Certifying the spin gap of a seven-site cluster with 11 bonds in the extended Hubbard model

The seven sites have one orbital each, and the 11 bonds are 1–2–3–4–5–6, 1–7, 2–7, 3–5, 3–6, 3–7 and 4–6. The Hamiltonian is H = −t Σ hᵢⱼ + U Σ nᵢ↑nᵢ↓ + V Σ (nᵢ − 1)(nⱼ − 1), where hᵢⱼ = Σσ (c†ᵢσ cⱼσ + h.c.) hops along a bond. Here t = −1, U = 4 and V = 1.5 on the bonds, so energies are in units of |t|.

For four electrons in this finite lattice model, E(S) is the lowest energy with total spin S. Which spin lies lowest, and by how much?

Bounds are rounded outwards (lower ones down, upper ones up). Gaps and ratios come from the rounded numbers.

The one-electron levels are −1.877, −1 (three times), −0.476, 2 and 3.354, so four free electrons leave an open shell, with two in the three orbitals at −1. That level is spanned by |4⟩ − |5⟩, |4⟩ − |6⟩ and |2⟩ − |7⟩.

S | multiplets | free electrons | E(S) ≤ (numerical eigenvector)
0 | 196 | −5.75 | −3.4652
1 | 210 | −5.75 | −3.4580
2 | 35 | −4.88 | −3.1064

The trial states suggest Δ = E(1) − E(0) ≈ 0.0072, but a positive lower bound on Δ needs a lower bound on E(1) above −3.4652. We minimize ⟨H⟩ over moments for which ⟨A†B⟩ is a positive semidefinite matrix, and verify the dual solution in interval arithmetic. The sector enters as ⟨A†Z⟩ = 0 for Z = Σnᵢ − 4 and the total Sᶻ − S and S⁺, which annihilate a multiplet's top state. Operators that lead to an impossible sector are set to annihilate the state. Moments are averaged over the 12 permutations of the sites that preserve H. Rung 0 draws A and B from 1, cᵢσ, nᵢ, nᵢ↑nᵢ↓, cᵢ↑cᵢ↓ and the spins Sᵢ, and each later rung adds a family, all together with adjoints, spin-rotated images and i ↔ j.

rung | added | moments | seconds | E(0) ≥ | E(1) ≥ | Δ ≥ | Δ ≤
0 | – | 62 and 110 | 0.1 | −4.7680 | −4.7680 | −1.3028 | 1.3100
1 | nᵢ↓cᵢ↑ on the 7 sites | 84 and 154 | 0.2 | −4.6203 | −4.5449 | −1.0797 | 1.1623
2 | c†c and cc on all 21 pairs (the D, Q and G conditions) | 214 and 468 | 1.1 | −3.6410 | −3.5123 | −0.0471 | 0.1830
3 | Sᶻᵢcⱼ↑ + S⁻ᵢcⱼ↓ on the 11 bonds | 269 and 588 | 1.4 | −3.6393 | −3.5123 | −0.0471 | 0.1813
4 | nᵢcⱼ↑ on the 11 bonds | 357 and 773 | 2.0 | −3.6172 | −3.5095 | −0.0443 | 0.1592
5 | c†ⱼ↓cᵢ↑cᵢ↓ on the 11 bonds | 476 and 1013 | 3.7 | −3.5940 | −3.4971 | −0.0319 | 0.1360
6 | Sᶻᵢcₖ↑ + S⁻ᵢcₖ↓ on the 7 pairs i, k two bonds apart | 549 and 1201 | 4.9 | −3.5856 | −3.4950 | −0.0298 | 0.1276

No rung proves Δ > 0: the last leaves 0.0370 between the bounds on E(1), which is 5.1 times the expected gap. Here the sectors are small enough for verified Cholesky factorizations of H − E. With the numerical eigenvectors they give −3.4653 ≤ E(0) ≤ −3.4652 and −3.4581 ≤ E(1) ≤ −3.4580, so 0.0071 ≤ Δ ≤ 0.0073. They also give E(S) ≥ −3.1065 for every remaining spin, so the ground state is a singlet. The differences of each rung's two lower bounds, 0.0754, 0.1287, 0.1270, 0.1077, 0.0969 and 0.0906 from rung 1 on, are only estimates. At rung 6, a rotation-invariant mixture with only ⟨S²⟩ ≥ 2 has 549 moments and gives E(1) ≥ −3.6085, a loss of 0.1135. Keeping Sᶻ = 1 but dropping the condition on S⁺ gives −3.5006, a loss of 0.0056.

Some uncertified moments at rung 6, beside the symmetry-averaged trial states', are:

moment | S = 0, optimum | S = 0, trial | S = 1, optimum | S = 1, trial
⟨Sᶻ₁⟩ | 0.000 | 0.000 | 0.058 | 0.025
⟨Sᶻ₂⟩ | 0.000 | 0.000 | 0.203 | 0.269
⟨Sᶻ₃⟩ | 0.000 | 0.000 | 0.026 | −0.031
⟨Sᶻ₄⟩ | 0.000 | 0.000 | 0.170 | 0.156
⟨h₁₂⟩ | −0.533 | −0.438 | −0.482 | −0.425
⟨h₂₃⟩ | −0.819 | −0.877 | −0.824 | −0.872
⟨h₂₇⟩ | −0.180 | −0.558 | −0.342 | −0.566
⟨h₃₄⟩ | −0.502 | −0.585 | −0.533 | −0.573
⟨h₄₅⟩ | −0.293 | −0.175 | −0.253 | −0.193
electrons per orbital at −1.877 | 1.732 | 1.841 | 1.748 | 1.819
electrons per orbital at −1.000 | 0.640 | 0.671 | 0.659 | 0.684
electrons per orbital at −0.476 | 0.325 | 0.120 | 0.252 | 0.107
electrons per orbital at 2.000 | 0.010 | 0.017 | 0.012 | 0.013

For other values of V the first rungs give these lower bounds on Δ.

V | E(0) ≤ | E(1) ≤ | difference | rung 1 | rung 2 | rung 3 | rung 4 | rung 5 | rung 6
0 | −4.795 | −5.109 | −0.314 | −0.532 | −0.315 | −0.315 | −0.315 | −0.315 | −0.315
0.5 | −4.259 | −4.477 | −0.218 | −0.695 | −0.224 | −0.224 | −0.222 | −0.219 | −0.219
1 | −3.811 | −3.883 | −0.072 | −0.878 | −0.101 | −0.101 | −0.096 | −0.084 | −0.082
2 | −3.682 | −3.692 | −0.010 | −0.906 | −0.022 | −0.022 | −0.019 | −0.015 | −0.014
4 | −6.382 | −6.382 | 0.000 | −0.765 | −0.002 | −0.002 | −0.001 | −0.001 | −0.001